Effective mass along ∇x from the ground state's density, in an orthorhombic lattice with space group Pnnn

In the infinite continuum, H = −∇² + (∇²√ρ)/√ρ has ground state √ρ, where

ρ = 1 − 0.35 C₁ − 0.25 C₂ − 0.8 C₃
C₁ = sin x sin y
C₂ = sin x sin z
C₃ = cos x cos y cos z

The coordinates are the phases of the reciprocal basis vectors, in which ∇² = ∂x² + 0.75∂y² + 1.25∂z². For small k along ∇x the lowest band is φ|k|². Bound φ = m/m*, which is also a mean-field condensate's superfluid fraction at this density.

Bounds are rounded outwards (lower ones down, upper ones up). Percentages come from the printed numbers.

For periodic u, the state √ρ exp(iκ(x + u)) has energy κ²J, where J = ⟨ρ|∇(x + u)|²⟩ is a mean over the cell. The best u is exact to order κ², so φ = min J. Subdividing the cell proves 0.19 ≤ ρ ≤ 1.81, so φ ≥ 0.19. By Cauchy–Schwarz, any conserved current also gives a lower bound. A uniform one gives φ ≥ 1/⟨1/ρ⟩ ≥ 0.84, and straight streamlines (Leggett) the mean of each line's harmonic mean, φ ≥ 0.85. At fixed x, ρ averages to 1, so no u(x) improves on φ ≤ 1.

Any u has a residual r = ∇·ρ∇(x + u), and correcting it would lower J by exactly ⟨r (−∇·ρ∇)⁻¹ r⟩. Replacing ρ there by its extremes puts the minimum between J − R/0.19 and J − R/1.81, where R = ⟨r (−∇²)⁻¹ r⟩. These twelve waves are needed, with −∇²f = tf:

wave | t | mean square
f₁ = cos x sin y | 1.75 | 1/4
f₂ = cos x sin z | 2.25 | 1/4
f₃ = sin x cos y cos z | 3 | 1/8
f₄ = sin 2x | 4 | 1/2
f₅ = sin 2y cos z | 4.25 | 1/4
f₆ = cos y sin 2z | 5.75 | 1/4
f₇ = sin 2x sin y sin z | 6 | 1/8
f₈ = sin 2x cos 2y | 7 | 1/4
f₉ = cos 2x sin 2y cos z | 8.25 | 1/8
f₁₀ = sin 2x cos 2z | 9 | 1/4
f₁₁ = cos 2x cos y sin 2z | 9.75 | 1/8
f₁₂ = sin 2x cos 2y cos 2z | 12 | 1/8

∇x·∇C₁ = f₁, ∇x·∇C₂ = f₂ and ∇x·∇C₃ = −f₃. So u = 0 has r = −0.35 f₁ − 0.25 f₂ + 0.8 f₃ and R = 0.35²×(1/4)/1.75 + 0.25²×(1/4)/2.25 + 0.8²×(1/8)/3 ≈ 0.051111, giving 0.730 ≤ φ ≤ 0.972, which gains nothing from below. Next vary u in f₁, f₂ and f₃.

−∇·(C₁∇f₁) = (1/2) f₄ − (7/8) f₈
−∇·(C₂∇f₁) = (11/8) f₇
−∇·(C₃∇f₁) = (3/8) f₅ + (7/8) f₉
−∇·(C₁∇f₂) = (13/8) f₇
−∇·(C₂∇f₂) = (1/2) f₄ − (9/8) f₁₀
−∇·(C₃∇f₂) = (5/8) f₆ + (9/8) f₁₁
−∇·(C₁∇f₃) = (11/16) f₅ − (19/16) f₉
−∇·(C₂∇f₃) = (13/16) f₆ − (21/16) f₁₁
−∇·(C₃∇f₃) = (1/4) f₄ + (7/16) f₈ + (9/16) f₁₀ + (3/4) f₁₂

With coefficients c₁, c₂ and c₃, J = 1 + 0.175 c₁ + 0.125 c₂ − 0.2 c₃ + 0.4375 c₁² + 0.5625 c₂² + 0.375 c₃². Near its minimum, u = −0.2 f₁ − 0.11 f₂ + 0.27 f₃ has J ≈ 0.9489 and
r = −0.0025 f₂ − 0.01 f₃ + 0.00525 f₄ + 0.00496875 f₅ − 0.00015625 f₆ − 0.1313125 f₇ + 0.15575 f₈ − 0.25221875 f₉ + 0.1524375 f₁₀ − 0.18759375 f₁₁ + 0.162 f₁₂.
Then R ≈ 0.00357 (its largest parts being 27% from f₉, 24% from f₈ and 18% from f₁₀), so 0.930 ≤ φ ≤ 0.947. The best u has the symmetry of ∇x·∇ρ, and all such waves up to a cutoff give:

symmetrized waves in u | J ≤ | φ ≥ | φ ≤ | width/(1 − φ) | time
3 with t ≤ 3 | 0.949 | 0.930 | 0.947 | 31% | 1 ms
7 with t ≤ 5.75 | 0.949 | 0.930 | 0.947 | 31% | 4 ms
17 with t ≤ 9.75 | 0.9454 | 0.9420 | 0.9451 | 5.6% | 1 ms
38 with t ≤ 17 | 0.94479 | 0.94398 | 0.94471 | 1.3% | 4 ms
84 with t ≤ 29 | 0.94462 | 0.94446 | 0.94460 | 0.25% | 5 ms
186 with t ≤ 49 | 0.944579 | 0.944566 | 0.944578 | 0.022% | 4 ms
420 with t ≤ 84 | 0.94457528 | 0.94457439 | 0.94457519 | 0.0014% | 23 ms

So 1.05867696 ≤ m*/m ≤ 1.05867787. Second order in ρ − 1 gives 1 − 0.051111, which is provably too high, by about 7.8% of 1 − φ. Along ∇y, φ lies in [0.9644, 0.9645], so that direction is lighter. Along ∇z, φ lies in [0.9544, 0.9545], so that direction is lighter.

Changing the modulation gives:

ρ | second order | certified φ
1 − 0.175 C₁ − 0.125 C₂ − 0.4 C₃ | 0.9872 | [0.9869, 0.9870]
1 − 0.25 C₂ − 0.8 C₃ | 0.9664 | [0.9641, 0.9642]
1 − 0.35 C₁ − 0.8 C₃ | 0.9558 | [0.9528, 0.9529]
1 − 0.35 C₁ − 0.25 C₂ | 0.9756 | [0.9746, 0.9747]